Two qubits with Heisenberg exchange, and two modes with anisotropic and transverse coupling

With Pauli matrices X, Y, Z and untruncated oscillators a and b, in units of a's quantum,
H = 1.5(Z₁ + Z₂) + 0.5(X₁X₂ + Y₁Y₂ + Z₁Z₂) + a†a + 0.5b†b + [(0.3X₁ + 0.15iY₁)a† + h.c.] + 0.6(X₁ − X₂)(b + b†).
Bound the ground energy E from below, by sums of squares and by constraints on the ground state's moments.

Bounds are rounded outwards (lower ones down, upper ones up). Gaps and percentages come from the printed numbers, unless stated otherwise.

H is real and commutes with Z₁Z₂(−1)^(a†a + b†b). A Ritz state with up to 25 quanta gives E ≤ −4.1189881, which is S ≈ 1.62 below the uncoupled level at −2.500. Dropping the squares A†A with A = 0.3X₁ + 0.15iY₁ + a and 0.5A†A with A = 1.2(X₁ − X₂) + b leaves −1.5525 + 1.59Z₁ + 1.5Z₂ + 1.94X₁X₂ + 0.5(Y₁Y₂ + Z₁Z₂), so E ≥ −4.4942, a gap of 0.23 S.

Any other squares A†A may be dropped too, if what remains acts on the qubits alone. Letting A combine a, a†, b, b† and qubit operators of the same symmetry gives −4.1574, closing 90% of that gap. Further terms in A, the best pair first, with the runners-up in brackets:
X₁X₂b and X₁X₂b†: −4.1458, 93% closed (in their place, the pair with Z₁b would reach about −4.1464 and that with Z₁Z₂b −4.1484).
Z₁b and Z₁b†: −4.1317, 97% closed (in their place, the pair with iY₁X₂b would reach about −4.1321 and that with Y₁Y₂b −4.1324).
Y₁Y₂b and Y₁Y₂b†: −4.1290, 97% closed (in their place, the pair with Z₁Z₂b would reach about −4.1293 and that with X₁X₂a −4.1293).
iY₁X₂b and iY₁X₂b†: −4.1233, 99% closed (in their place, the pair with Z₂b would reach about −4.1263 and that with iX₁Y₂b −4.1265).

Pruned and rounded, such a certificate is H = R + Σ Qᵢⱼvᵢ†vⱼ, with Q positive semidefinite and given by its lower triangle:
v = (X₁, iY₁, X₂, iY₂, Z₁X₂, iZ₁Y₂, a, a†, b†, Z₁b),
Q = [0.304; −0.409, 1.415; 0.072, 0.37, 0.789; −0.068, −0.01, −0.359, 0.202; −0.159, 0.026, 0.232, −0.233, 0.966; 0.108, −0.146, −0.169, 0.112, −0.388, 0.178; 0.243, 0.07, −0.022, −0.011, 0.069, 0.032, 0.983; 0.057, −0.08, 0.022, −0.011, −0.069, 0.032, 0, 0.017; −0.005, −0.089, −0.198, 0.099, −0.122, 0.067, 0, 0, 0.056; −0.089, 0.605, 0.122, 0.067, −0.402, 0.099, 0, 0, 0, 0.444].
Expanding reproduces H's terms with oscillators, for example:
X₁a: 0.243 + 0.057 = 0.3
iY₁a: −0.07 − 0.08 = −0.15
X₁b: −0.005 + 0.605 = 0.6
X₂b: −0.198 − 0.402 = −0.6
a†a: 0.983 + 0.017 = 1
b†b: 0.056 + 0.444 = 0.5
X₂a: −0.022 + 0.022 = 0
iY₂a: 0.011 − 0.011 = 0
iY₁b: 0.089 − 0.089 = 0
iY₂b: 0.099 − 0.099 = 0
What remains is R = −3.927 − 0.006(Z₁ − Z₂) + 0.304(X₁X₂ + Y₁Y₂ − Z₁Z₂), whose lowest eigenvalue gives E ≥ −4.232. This short version closes 70% of the first gap.

Allowing every A that is linear in the oscillators is the same as minimizing ⟨H⟩ over moments of degree 2 with all ⟨A†A⟩ ≥ 0, and gives −4.1224. An eigenstate also has ⟨[H, O]⟩ = 0, which that optimum violates. Of the most violated cases, these four gain most, with shares from unrounded bounds:
[H, X₁Z₂b] = −0.6Z₂ + 0.6iX₁Y₂ + i(Y₁b − Y₂b) − 0.5X₁Z₂b + 3iY₁Z₂b − 0.3(Z₁Z₂ab − Z₁Z₂a†b) + 1.2i(X₁Y₂b² + X₁Y₂b†b) has the mean −0.060. Imposed alone, it closes 7.2% of what is left.
[H, Z₁X₂b] = 0.6Z₁ − 0.6iY₁X₂ − i(Y₁b − Y₂b) − 0.5Z₁X₂b + 3iZ₁Y₂b + 0.3(X₁X₂ab − X₁X₂a†b) − 0.6i(Y₁X₂ab + Y₁X₂a†b) − 1.2i(Y₁X₂b² + Y₁X₂b†b) has the mean 0.053. Imposed alone, it closes 5.0% of what is left.
[H, X₂b] = 0.6 − 0.6X₁X₂ − 0.5X₂b + 3iY₂b − i(Y₁Z₂b − Z₁Y₂b) has the mean 0.014. Imposed alone, it closes 2.7% of what is left.
[H, X₁b] = −0.6 + 0.6X₁X₂ − 0.5X₁b + 3iY₁b + i(Y₁Z₂b − Z₁Y₂b) − 0.3(Z₁ab − Z₁a†b) has the mean −0.013. Imposed alone, it closes 2.2% of what is left.
A ground state has ⟨O†[H, O]⟩ ≥ 0 as well, since O cannot lower its energy. The cases that limit the fourth moments are
O = a²: ⟨0.6X₁a†²a + 0.3iY₁a†²a + 2a†²a²⟩ ≤ 0.
O = ab: ⟨0.6(X₁a†b†a − X₂a†b†a) + 0.3X₁a†b†b + 0.15iY₁a†b†b + 1.5a†b†ab⟩ ≤ 0.
O = b²: ⟨1.2(X₁b†²b − X₂b†²b) + b†²b²⟩ ≤ 0.

In the table O runs over the products whose commutator fits the degree, and ⟨Oᵢ†[H, Oⱼ]⟩ is a positive matrix.
constraints | moments | lower bound | gap/S | time
degree 2: squares | 65 | −4.1224 | 0.0021 | 20 ms
and [H, O] | 65 | −4.1216 | 0.0016 | 20 ms
and O†[H, O] | 65 | −4.1214 | 0.0015 | 50 ms
degree 4: squares alone | 291 | −4.1224 | 0.0021 | 0.2 s
and O†[H, O] for O = a², ab, b² | 291 | −4.1216 | 0.0016 | 0.2 s
and [H, O] | 291 | −4.11961 | 3.8e-4 | 0.2 s
and O†[H, O] | 291 | −4.1189969 | 5.4e-6 | 1 s
Squares of degree 4 alone gain nothing, as their quartic terms cannot cancel. The solver's residuals are bounded with the ground state's ‖aᵏψ‖ ≤ 0.45ᵏ and ‖bᵏψ‖ ≤ 2.4ᵏ, which follow from taking those powers for O. Maximizing ⟨H⟩ under the last row's constraints gives E ≤ −4.118910 with no trial state.

With ⟨H⟩ held below the Ritz bound, the sixth row encloses these moments of the equal mixture of ground states:
moment | first row's optimum (uncertified) | proved
⟨Z₁⟩ | −0.377 | [−0.372, −0.366]
⟨Z₂⟩ | −0.392 | [−0.387, −0.380]
⟨X₁X₂⟩ | −0.824 | [−0.832, −0.825]
⟨Y₁Y₂⟩ | −0.129 | [−0.140, −0.138]
⟨Z₁Z₂⟩ | 0.044 | [0.026, 0.034]
⟨X₁a⟩ | −0.265 | [−0.2647, −0.2637]
⟨iY₁a⟩ | 0.037 | [0.033, 0.035]
⟨X₁b⟩ | −2.006 | [−2.03, −2.00]
⟨X₂b⟩ | 1.998 | [1.99, 2.02]